The saturation field of a spin-½ Heisenberg strip with three sites, two triangles and two squares per cell

Each cell n ∈ ℤ has spins aₙ, bₙ and cₙ of length ½ (ħ = 1), and

H = H₀ − h Sᶻ_total, with H₀ = Σₙ [aₙ·bₙ + aₙ·cₙ + aₙ·bₙ₊₁ + bₙ·cₙ + bₙ·aₙ₊₁ + cₙ·aₙ₊₁].

Bracket h_sat, the least h at which the polarized state is a ground state.

Upper bounds are rounded up.

The polarized state has ⟨H₀⟩ = 1.5 per cell. A magnon (one spin lowered by a step) of momentum k costs an eigenvalue of h + T, where the Hermitian matrix T has

T_aa = −2.5, T_bb = −2, T_cc = −1.5, T_ab = 0.5 + cos k, T_ac = 0.5 (1 + e^(−ik)), T_bc = 0.5.

With u = cos k, det(h + T) = h³ − 6h² − u²h − 1.5uh + 10.75h + 2u² + 3.25u − 5.25. This is h(h² − 6h + 8.25) at k = 0 and (h − 2)(h² − 4h + 3.25) at k = π. Over all k, the largest root in h occurs at k = 0. Below it a magnon lowers the energy, so h_sat ≥ h₁ = (6 + √3)/2 ≈ 3.866025.

For each spin let ν = ½ − Sᶻ and β = S⁺. Then, summing the quadratic form over sites, H = const + β†(h + T)β + V, with

V = Σₙ [ν(aₙ)ν(bₙ) + ν(aₙ)ν(cₙ) + ν(aₙ)ν(bₙ₊₁) + ν(bₙ)ν(cₙ) + ν(bₙ)ν(aₙ₊₁) + ν(cₙ)ν(aₙ₊₁)].

Every part is nonnegative at h₁, so h_sat = h₁ exactly.

For comparison, H is the sum of the translates of

K = (1/2) (a₁·b₁ + a₂·b₂) + a₁·c₁ + a₁·b₂ + b₁·c₁ + b₁·a₂ + c₁·a₂ − h[(1/2) (aᶻ₁ + aᶻ₂ + bᶻ₁ + bᶻ₂) + cᶻ₁],

whose polarized state lies below all its states with 1, 2, 3 and 4 magnons beyond h ≈ 3.8892, 3.250, 2.014 and 0.995 respectively (no larger number needs more than the highest of these), so h_sat ≤ 3.890. Adding to K the best terms that cancel between translates gives 3.86603.

With coupling g on cₙ·aₙ₊₁, the cluster c₁…c₃ confirms each h₁ as h_sat to 0.00001:

g | h₁ | reached at
−1 | (4 + √7)/2 ≈ 3.3229 | k = 0
0.25 | (21 + √57)/8 ≈ 3.5687 | k = 0
0.5 | (11 + √13)/4 ≈ 3.6514 | k = 0
1.5 | (13 + √13)/4 ≈ 4.1514 | k = 0
2 | 4.5 | k = 0
3 | (8 + √7)/2 ≈ 5.3229 | k = 0